Raising a lower bound for paired electrons, a few operators at a time: the π electrons of chlorobenzene with its C7–H12 bond stretched to 1.25 Å

Chlorobenzene (C₆H₅Cl, SMILES Clc1ccccc1, with its heavy atoms numbered from the left), with its C7–H12 bond stretched from 1.08 to 1.25 Å. Bond lengths in Å: C2–C3, C5–C6, C6–C7, C2–C7 1.39; C3–C4, C4–C5 1.38. We keep 8 electrons in 7 localized RHF/6-31G orbitals, and freeze the other 50. Filled in the mean field: 1 = p(Cl), 2 = π(C3–C2–C7), 3 = π(C3–C4–C5), 4 = π(C5–C6–C7). Empty: 5 = π*(C3–C2–C7), 6 = π*(C3–C4–C5), 7 = π*(C5–C6–C7).

We keep only the states in which every orbital is empty or holds a pair (seniority zero), so that each orbital is a pseudospin. Let b_p remove the pair from orbital p, and n_p = b_p†b_p. Operators on different orbitals commute, b_p b_p = 0 and b_p b_p† = 1 − n_p. Then H = Σ ε_p n_p + Σ_(p<q) [V_pq n_p n_q + K_pq (b_p†b_q + b_q†b_p)], where ε is the energy of a pair, V the repulsion of two pairs and K the exchange integral. It is defined by these rounded values, in millihartree, and any others are zero.
ε1 = −3495, ε2 = −4110, ε3 = −3713, ε4 = −3712, ε5 = −3365, ε6 = −2988, ε7 = −2989
V12 = 904, V13 = 570, V14 = 570, V15 = 917, V16 = 577, V17 = 577, V23 = 972, V24 = 971, V25 = 1422, V26 = 990, V27 = 990, V34 = 964, V35 = 987, V36 = 1414, V37 = 987, V45 = 987, V46 = 987, V47 = 1414, V56 = 1013, V57 = 1013, V67 = 1018
K12 = 3, K13 = 1, K14 = 1, K15 = 11, K16 = 1, K17 = 1, K23 = 29, K24 = 29, K25 = 99, K26 = 31, K27 = 31, K34 = 30, K35 = 33, K36 = 97, K37 = 32, K45 = 33, K46 = 32, K47 = 97, K56 = 36, K57 = 36, K67 = 35

E₀ is the lowest energy of this H for 4 pairs. Leaving out states can only raise the energy, so a lower bound for this H is not one for the whole active space. ⟨H⟩ is linear in the moments, the expectation values of normal-ordered products. As H is real, we can take the state to be real, so that a product and its adjoint have the same moment. Minimizing ⟨H⟩ over all values of the moments that meet a chosen set of necessary conditions is a semidefinite program, and gives a lower bound (the moment or sum-of-squares hierarchy, or bootstrap).

The conditions that we impose are:
- Products of occupations have the moments of some probability distribution over determinants with 4 pairs. Any other moment has the box bounds ±0.5.
- The square O†O has ⟨O†O⟩ ≥ 0 for every real combination O of the operators in a chosen basis, so that their moment matrix ⟨A†B⟩ is positive semidefinite. The basis can hold products of b, b† and n on up to two orbitals. The matrix has a block for each change in the number of pairs: b (with nb), b† (with nb†), b†b (with 1, n and nn), bb and b†b†. A moment enters the program when it first appears in H or in a condition, so a larger basis can bring new unknowns. So we test a candidate on the known part of its matrix, leaving out the operators whose products with it are new moments.

This H is small enough to diagonalize, so we do that first. To make a trial state, we take the main kets of the exact lowest state, and optimize and round their amplitudes. This trial state, which we don't normalize, gives an upper bound. Its kets list the orbitals that hold a pair.
ψ = 200|1 2 3 4⟩ − 24|1 3 4 5⟩ − 24|1 2 4 6⟩ − 24|1 2 3 7⟩ − 4|1 2 3 5⟩ − 4|1 2 4 5⟩ − 4|1 2 3 6⟩ − 4|1 2 4 7⟩ − 3|1 3 4 6⟩ + 3|1 4 5 6⟩ − 3|1 3 4 7⟩ + 3|1 3 5 7⟩ + 3|1 2 6 7⟩
Its energy is U ≈ −10117.840, and its correlation energy, counted from its first ket, is 39. The orbitals hold 2.00, 1.97, 1.97, 1.97, 0.03, 0.03 and 0.03 electrons. By the gap we mean U minus the lower bound, and by a gain or loss a rise or fall of the lower bound. We also use E₀ to judge our progress and decide when to stop.

We start with these operators in the basis:
Block b†: b1†, b2†, b3†, b4†, b5†, b6†, b7†
The bound is then −10202.4.

At each step we look for single operators or small groups that would rule out the current minimizer, and shortlist them, mainly by cheap estimates that use ψ. We try each candidate by solving again, and keep the one that raises the bound most per operator. Those that we show or work through are picked afterwards: the winner, and a sample that favours large gains and violations. Choices are made before rounding, and ties or very near ties are broken arbitrarily. Gains, losses and computed bounds follow from the rounded gaps, so a very small gain or loss shows as zero. Moments, matrix entries, weights and other diagnostics are each rounded from unrounded values, so they can disagree in the last digits, or show as zero when small. Numbers are computed in floating point unless they are called proved. Proved bounds are rounded outwards, and the windows between them come from the printed numbers, as do percentages. By the minimizer we mean the optimal moments, taken near their analytic centre if they aren't unique.

The dual solution is a certificate: it writes ⟨H⟩ as the bound plus nonnegative terms, such as weighted squares. A term's slack is its value in ψ, so the slacks add up to the gap and show where the bound, or ψ, falls short. In a tight certificate, an operator's square can therefore have a large weight only if the operator nearly annihilates ψ. A certificate's split into squares isn't unique, so squares that we quote in different places can come from different splits.

Step 1. The gap is 84.6. We try 21 candidates, and show 12.
(a) The minimizer has ⟨b6†b7⟩ = −0.49 (0.00 in ψ; coefficient 70 in ⟨H⟩, counting every term with this moment), ⟨n7⟩ = 0.01 and ⟨n6n7⟩ = 0. For O = n7b6† + 0.4 b7†,
⟨O†O⟩ = [⟨n7⟩ − ⟨n6n7⟩] + 0.16[1 − ⟨n7⟩] + 0.8⟨b6†b7⟩ = 0.01 + 0.16 − 0.39 = −0.22, against 0.18 in ψ.
Adding n7b6† would bring in 5 new moments. It gains 19.9.
(b) The minimizer has ⟨b5†b6⟩ = −0.5 (0.00 in ψ; coefficient 72 in ⟨H⟩), ⟨b5†b7⟩ = −0.5 (0.00 in ψ; coefficient 72 in ⟨H⟩), ⟨n5⟩ = 0.01 and ⟨n6⟩ = 0.01. For O = b5 + b6 + b7,
⟨O†O⟩ = ⟨n5⟩ + ⟨n6⟩ + ⟨n7⟩ + 2⟨b5†b6⟩ + 2⟨b5†b7⟩ + 2⟨b6†b7⟩ = 0.01 + 0.01 + 0.01 − 1.00 − 1.00 − 0.98 = −2.95, against 0.07 in ψ.
Adding b5, b6 and b7 gains 79.9.
(c) The minimizer has ⟨n5n7⟩ = 0. For O = n5b7† + 0.4 b5†,
⟨O†O⟩ = [⟨n5⟩ − ⟨n5n7⟩] + 0.16[1 − ⟨n5⟩] + 0.8⟨b5†b7⟩ = 0.01 + 0.16 − 0.40 = −0.23, against 0.18 in ψ.
Adding n5b7† would bring in 5 new moments. It gains 20.5.
Gains from other candidates: n5 and b5†b6 → 26.4; b6†b5 and n6 → 26.4; b7†b5 and n7 → 26.4; b5 and b6 → 26.4; n5b6† → 20.5; n5b6† and n6b5† → 26.4; n6b5† → 20.5; n7b5† → 20.5; n6b7† → 19.9.
We keep b5, b6 and b7. The new certificate has b5 in the square of b5 + 0.97 b6 + 0.97 b7, with weight 28, and its cross terms with b5 supply 55 of the coefficient 72 of ⟨b5†b6⟩ in ⟨H⟩.

If a square averages to −v at the minimizer, forcing it up to zero should raise the bound by about kv²/2, where k is its stiffness. A new operator often gains more than that, since it allows other squares too. One extra solve gives the stiffness of every square: 1/k = gᵀ(∇²Φ)⁻¹g, where g is the gradient of that average with respect to the independent moments, and Φ = −μ Σ log det is the interior-point solver's barrier, summed over the blocks and scalar inequalities, at the central path's point with μ = gap/200. These estimates can be a poor guide, so we leave them out of a step's table, or its set of worked examples, if that has an estimate far above the gap.

Step 2. The gap is 4.67. We try 15 candidates, and show 9.
Slack in each block or other part of the certificate, leaving out any that rounds to zero: determinants 0.83, b 1.94, b† 1.90.
Terms with most slack, taking at most one from each block: the square of b5 + 0.97 b6 + 0.97 b7 with weight 28 has 1.9; the square of b2† + 0.92 b4† + 0.91 b3† + 0.32 b1† + … with weight 302 has 1.5.
(a) The minimizer has ⟨b6†b7⟩ = −0.008 (0.005 in ψ; coefficient 70 in ⟨H⟩), ⟨n3⟩ = 0.98, ⟨n4⟩ = 0.98, ⟨n6⟩ = 0.018, ⟨n7⟩ = 0.018, ⟨b3†b4⟩ = 0.01, ⟨b3†b6⟩ = −0.122, ⟨b3†b7⟩ = −0.034, ⟨b4†b6⟩ = −0.034 and ⟨b4†b7⟩ = −0.122. For O = b6 + b7 + 0.2 b3 + 0.2 b4,
⟨O†O⟩ = ⟨n6⟩ + ⟨n7⟩ + 0.04⟨n3⟩ + 0.04⟨n4⟩ + 2⟨b6†b7⟩ + 0.4⟨b3†b6⟩ + 0.4⟨b4†b6⟩ + 0.4⟨b3†b7⟩ + 0.4⟨b4†b7⟩ + 0.08⟨b3†b4⟩ = 0.114 (diagonal) − 0.140 (cross terms) = −0.026, against 0.0083 in ψ.
Adding b3 and b4 would give the enlarged matrix the lowest eigenvalue −0.025, whose eigenvector's square has stiffness 14000, which suggests a gain of 4.4. They gain 1.99, and separately they gain 0.92 and 0.93.
(b) The minimizer has ⟨n4n6⟩ = 0.0177 (0.014 in ψ) and ⟨n6⟩ = 0.0177. For O = n6b4† + 0.03 b6†,
⟨O†O⟩ = [⟨n6⟩ − ⟨n4n6⟩] + 0.0009[1 − ⟨n6⟩] + 0.06⟨b4†b6⟩ = 0.00000 + 0.00088 − 0.00204 = −0.00116, against 0.00032 in ψ.
Adding n6b4† would bring in 5 new moments, and give eigenvalue −0.0012 and stiffness 4100, so we expect less than 0.01. It gains 0.01.
Gains from other candidates: n3 and b3†b5 → 0.01; b2 → 0.91; b2, b3 and b4 → 2.84; b3 → 0.92; b4 → 0.93; n5b3† → 0.01; n5b4† → 0.00.
We keep b3 and b4. To see why b6 and b3 go together, note that b6|1 2 4 6⟩ = b3|1 2 3 4⟩. These kets have amplitudes −24 and 200 in ψ, so they cancel in b6 + 0.12 b3. Its square averages to 0.00062 in ψ, against 0.015 for b6 alone. The new certificate has b3 in the square of b6 + 0.6 b7 + 0.43 b5 + 0.15 b3 + …, with weight 72, and its cross terms with b3 supply 13 of the coefficient 64 of ⟨b3†b7⟩ in ⟨H⟩.

Step 3. The gap is 2.679. We try 17 candidates, and show 6.
Terms with most slack: the square of b2† + 0.53 b4† + 0.53 b3† + 0.28 b1† + … with weight 504 has 0.9; the square of b6 + b7 + 0.54 b5 + 0.17 b4 + … with weight 53 has 0.5.
The off-diagonal moments that lower the minimizer's energy most, relative to ψ, are ⟨b2†b6⟩ = −0.034 (−0.015 in ψ; coefficient 62 in ⟨H⟩), ⟨b2†b7⟩ = −0.034 (−0.015 in ψ; coefficient 62 in ⟨H⟩) and ⟨b4†b5⟩ = −0.033 (−0.019 in ψ; coefficient 66 in ⟨H⟩).
The minimizer has ⟨n4n5⟩ = 0.0173 (0.0144 in ψ), ⟨n4⟩ = 0.98, ⟨n5⟩ = 0.0173 and ⟨b4†b5⟩ = −0.033. For O = b4†b5 + 0.03 n4,
⟨O†O⟩ = [⟨n5⟩ − ⟨n4n5⟩] + 0.0009⟨n4⟩ + 0.06⟨b4†b5⟩ = 0.00000 + 0.00088 − 0.00198 = −0.00110, against 0.00032 in ψ.
Adding n4 and b4†b5 would give eigenvalue −0.0011 and stiffness 5500, so we expect 0.003. They gain 0.008.
Other candidates:
add | lowest eigenvector of the enlarged matrix | eigenvalue −v | eigenvector's square in ψ | k | kv²/2 | gain
1, b2†b6 | b2†b6 + 0.03 | −0.0011 | 0.00058 | 6600 | 0.004 | 0.009
n2, b2†b6 | b2†b6 + 0.03 n2 | −0.0012 | 0.00058 | 6600 | 0.005 | 0.009
b2 | 0.7 b5 + 0.5 b6 + 0.5 b7 + 0.1 b2 + … | −0.011 | 0.0008 | 41000 | 2.5 | 0.853
n6b2† | n6b2† + 0.07 b2† + 0.04 b6† | −0.0012 | 0.00072 | 5200 | 0.004 | 0.009
n6b4† | n6b4† + 0.06 b4† + 0.03 b6† | −0.0010 | 0.00042 | 5400 | 0.003 | 0.007
We keep b2. Note that b5|1 3 4 5⟩ = b2|1 2 3 4⟩. These kets have amplitudes −24 and 200 in ψ, so they cancel in b5 + 0.12 b2. Its square averages to 0.00079 in ψ, against 0.015 for b5 alone. The new certificate has b2 in the square of b5 + 0.56 b6 + 0.56 b7 + 0.15 b2 + …, with weight 61, and its cross terms with b2 supply 10 of the coefficient 62 of ⟨b2†b6⟩ in ⟨H⟩.

Step 4. The gap is 1.826. We try 25 candidates, and show 5.
Slack by part: determinants 0.82, b 0.07, b† 0.94.
Off the diagonal, the energy is lowered most by ⟨b2†b7⟩ = −0.030 (−0.015 in ψ; coefficient 62 in ⟨H⟩), ⟨b2†b6⟩ = −0.030 (−0.015 in ψ; coefficient 62 in ⟨H⟩) and ⟨b4†b5⟩ = −0.030 (−0.019 in ψ; coefficient 66 in ⟨H⟩).
Gains from some candidates: the constant and b3†b5 → 0.008; n4 and b4†b6 → 0.008; n3b5 → 0.008; n7b3† → 0.008; n6b4† → 0.008.
A larger group can help where its members can't. So when progress is slow, we may also add many of a block's operators at once, and repeatedly drop those that the certificate needs least. Of the groups along the way that are small enough for one step (never over 14) and keep over 15% of the gain that the pruning starts with, we take the one that gains most per operator. Blocks that lack fewer than four operators are left out. A dash means that the operators added gain too little to be worth pruning, or that pruning left no such group. In blocks b†b, b and b† the pruning starts from only 40 of the missing operators.
block | missing operators | gain from all | group left by pruning | its gain | per operator
b†b | 71 | 1.626 | b5†b6, b6†b5, n6, n3n5, n3n6, n4n5, n4n6, n4n7, n5n6, n5n7, n6n7 | 0.284 | 0.026
b | 43 | 1.623 | n3b4, n4b3, n6b3, n6b4 | 0.548 | 0.137
b† | 42 | 1.621 | n3b5†, n3b6†, n5b6†, n6b5† | 0.509 | 0.127
bb | 21 | 0.000 | – | – | –
b†b† | 21 | 0.000 | – | – | –
We keep n3b4, n4b3, n6b3 and n6b4.

Step 5. The gap is 1.278. We try 30 candidates, and show 7.
Slack by part: determinants 0.29, b 0.27, b† 0.72.
Terms with most slack: the square of b2† + 0.27 b4† + 0.22 b3† + 0.21 b1† + … with weight 665 has 0.40; the square of n3b4 − b4 + 0.9 n6b3 + 0.81 n6b4 + … with weight 354 has 0.21.
Off the diagonal, the energy is lowered most by ⟨b2†b6⟩ = −0.031 (−0.015 in ψ; coefficient 62 in ⟨H⟩), ⟨b2†b7⟩ = −0.030 (−0.015 in ψ; coefficient 62 in ⟨H⟩) and ⟨b4†b5⟩ = −0.029 (−0.019 in ψ; coefficient 66 in ⟨H⟩).
The minimizer has ⟨n3b2†b4⟩ = 0.025 (0.004 in ψ; coefficient 0 in ⟨H⟩), ⟨n2⟩ = 0.984, ⟨n3⟩ = 0.985, ⟨n4⟩ = 0.984, ⟨n2n3⟩ = 0.969, ⟨n3n4⟩ = 0.969 and ⟨b2†b4⟩ = 0.008. For O = b2†b3† + b3†b4†,
⟨O†O⟩ = [1 − ⟨n2⟩ − ⟨n3⟩ + ⟨n2n3⟩] + [1 − ⟨n3⟩ − ⟨n4⟩ + ⟨n3n4⟩] + 2[⟨b2†b4⟩ − ⟨n3b2†b4⟩] = 0.000 + 0.000 − 0.034 = −0.034, against 0.0004 in ψ.
Adding b2†b3† and b3†b4† would give eigenvalue −0.017 and stiffness 7.7, so we expect 0.001. They gain 0.000. The new minimizer satisfies this square mainly by moving ⟨n3b2†b4⟩ from 0.025 to 0.008.
Other candidates:
add | eigenvector | −v | in ψ | k | kv²/2 | gain
n4b7 | n4b7 + 0.2 b7 + … | −0.00038 | 0.00033 | 200000 | 0.014 | 0.013
n3b4† | 0.7 b2† − 0.7 n3b4† + 0.06 b5† − 0.06 b7† + … | −0.017 | 0.0004 | 8.0 | 0.001 | 0.014
n6b3† | 0.7 b2† + 0.7 n6b3† − 0.1 b3† + 0.09 b6† + … | −0.0063 | 0.00028 | 330 | 0.007 | 0.451
n6b4† | 0.7 n6b4† + 0.7 b2† + 0.08 b5† + 0.03 b6† + … | −0.018 | 0.0003 | 12 | 0.002 | 0.023
b3†b6†, b4†b6†, b5†b6† | b3†b6† − 0.1 b4†b6† + 0.025 b5†b6† | −0.00086 | 0.000085 | 660000 | 0.24 | 0.265
b3†b6†, b5†b6† | b3†b6† + 0.03 b5†b6† | −0.00059 | 0.00047 | 450000 | 0.078 | 0.078
We keep n6b3†. The new certificate has n6b3† in the square of n6b3† − 0.7 b3† + 0.04 b6† + …, with weight 2129, and its cross terms with n6b3† supply 156 of the coefficient 194 of ⟨b3†b6⟩ in ⟨H⟩.

Step 6. The gap is 0.827. We try 48 candidates, and show 5.
Slack by part: determinants 0.26, b 0.13, b† 0.44.
Terms with most slack: the square of b4† + 0.97 b1† + 0.44 b2† − 0.3 n6b3† + … with weight 371 has 0.25; 427⟨n1n2n3n5⟩ has 0.16.
Gains from some candidates: n1 and b1†b5 → 0.001; b1 → 0.014; n4b3† → 0.020; n5b4† → 0.007; b4b6 and b6b7 → 0.003.
We again add many operators at once and prune them. In blocks b†b and b† the pruning starts from only 40 of the missing operators.
block | missing operators | gain from all | group left by pruning | its gain | per operator
b†b | 71 | 0.627 | – | – | –
b | 39 | 0.624 | n2b5, n2b7, n4b5, n4b7, n5b7, n7b5 | 0.380 | 0.063
b† | 41 | 0.624 | n2b3†, n2b5†, n5b2†, n6b2†, n3b5†, n5b3†, n3b6†, n4b5†, n4b6†, n4b7†, n6b5†, n7b5†, n6b7†, n7b6† | 0.171 | 0.012
bb | 21 | 0.006 | – | – | –
b†b† | 21 | 0.012 | – | – | –
We keep n2b5, n2b7, n4b5, n4b7, n5b7 and n7b5.

With 17 operators added, the bound is −10118.287 and the gap is 0.447. We stop here to keep the program small.

Gains from completing one block: b†b → 0.247; b → 0.244; b† → 0.246; bb → 0.019; b†b† → 0.141.
Putting every allowed operator into the basis would leave a gap of 0.200.

For a proof in whole numbers, we take the conditions that we chose, and leave out operators or split blocks wherever that loses little. We then search for whole numbers near their sum-of-squares certificate for 20⟨H⟩, by lattice reduction and simulated annealing. Each Gram matrix Z below is given by its lower triangle. It is positive semidefinite, since in Gaussian elimination every pivot is positive, and so Σ Z_AB ⟨A†B⟩ ≥ 0.

b6: 11951
b7: 674 6956
n4b7: 0 313 6810
b5: 697 651 −276 6199
n2b5: 0 −1967 239 473 5169
n5b7: 0 −2828 −2018 1526 2352 3020
n7b5: 0 1878 1251 −1470 −2492 −2045 1953
n2b7: 0 −2077 −1703 1063 904 2127 −1156 1731
n4b5: 0 1077 −801 −943 −1703 −768 986 −239 895
n6b3: −2739 438 0 505 0 0 0 0 0 794
b3: 1468 256 0 230 0 0 0 0 0 −310 190
b2: 339 354 0 649 −182 0 0 28 0 12 62 91
b4: 344 570 −169 357 0 0 0 0 43 6 66 62 83
n4b3: 0 −69 69 15 0 0 0 0 −15 0 −3 0 −8 3
Pivots: 11951, 6918, 6796, 6091, 4522, 400, 65, 42, 28, 21, 0.72, 0.003, 0.003, 0.0005

n6b3†: 32463
b1†: 0 18647
b3†: −22235 20 15771
b4†: −6 20 534 11165
b2†: −12 60 518 518 10842
b5†: −505 220 430 303 1331 179
b7†: −438 20 384 1370 266 69 178
b6†: 1227 20 −755 296 281 23 26 68
Pivots: 32463, 18647, 541, 10646, 10362, 0.01, 0.009, 0.003

Subtract the averages of all these from 20⟨H⟩. For example, these coefficients of 20⟨H⟩ split as follows:
⟨b2†b5⟩: 3960 = 1298 (b) + 2662 (b†)
⟨b2†b6⟩: 1240 = 678 (b) + 562 (b†)
⟨b2†b7⟩: 1240 = 708 (b) + 532 (b†)
⟨b3†b5⟩: 1320 = 460 (b) + 860 (b†)
⟨b3†b6⟩: 3880 = 2936 (b) + 944 (b†)
⟨b3†b7⟩: 1280 = 512 (b) + 768 (b†)
⟨b4†b5⟩: 1320 = 714 (b) + 606 (b†)
⟨b4†b6⟩: 1280 = 688 (b) + 592 (b†)
⟨b4†b7⟩: 3880 = 1140 (b) + 2740 (b†)
⟨b6†b7⟩: 1400 = 1348 (b) + 52 (b†)
The part of the remainder that has only occupations is −56850 − 51253⟨n1⟩ − 71449⟨n2⟩ − 58679⟨n3⟩ − 63158⟨n4⟩ − 73320⟨n5⟩ − 59636⟨n6⟩ − 66558⟨n7⟩ + 18080⟨n1n2⟩ + 11400⟨n1n3⟩ + 11400⟨n1n4⟩ + 18340⟨n1n5⟩ + 11540⟨n1n6⟩ + 11540⟨n1n7⟩ + 19440⟨n2n3⟩ + 19420⟨n2n4⟩ + 22325⟨n2n5⟩ + 19800⟨n2n6⟩ + 22223⟨n2n7⟩ + 19283⟨n3n4⟩ + 19740⟨n3n5⟩ + 16099⟨n3n6⟩ + 19740⟨n3n7⟩ + 20731⟨n4n5⟩ + 19740⟨n4n6⟩ + 20844⟨n4n7⟩ + 20260⟨n5n6⟩ + 23883⟨n5n7⟩ + 20360⟨n6n7⟩ + 3406⟨n2n4n5⟩ + 3406⟨n2n4n7⟩ + 730⟨n2n5n7⟩ + 2064⟨n4n5n7⟩.
Its lowest values on determinants are −202366 on n1n2n3n4, −202366 on n1n2n3n7, −202366 on n1n2n4n6, −202366 on n1n3n4n5, −202359 on n1n3n5n6 and −202355 on n1n2n4n7.
Every other moment cancels.
So E₀ ≥ −202366/20. The computed bound was −10118.287, so this shorter proof gives up 0.013.

With the trial state, we have proved −10118.300 ≤ E₀ ≤ −10117.840, a window of 0.460, or 1.2% of ψ's correlation energy. Our earlier diagonalization gave E₀ ≈ −10118.040, so the lower bound is off by 0.260 and the upper by 0.200.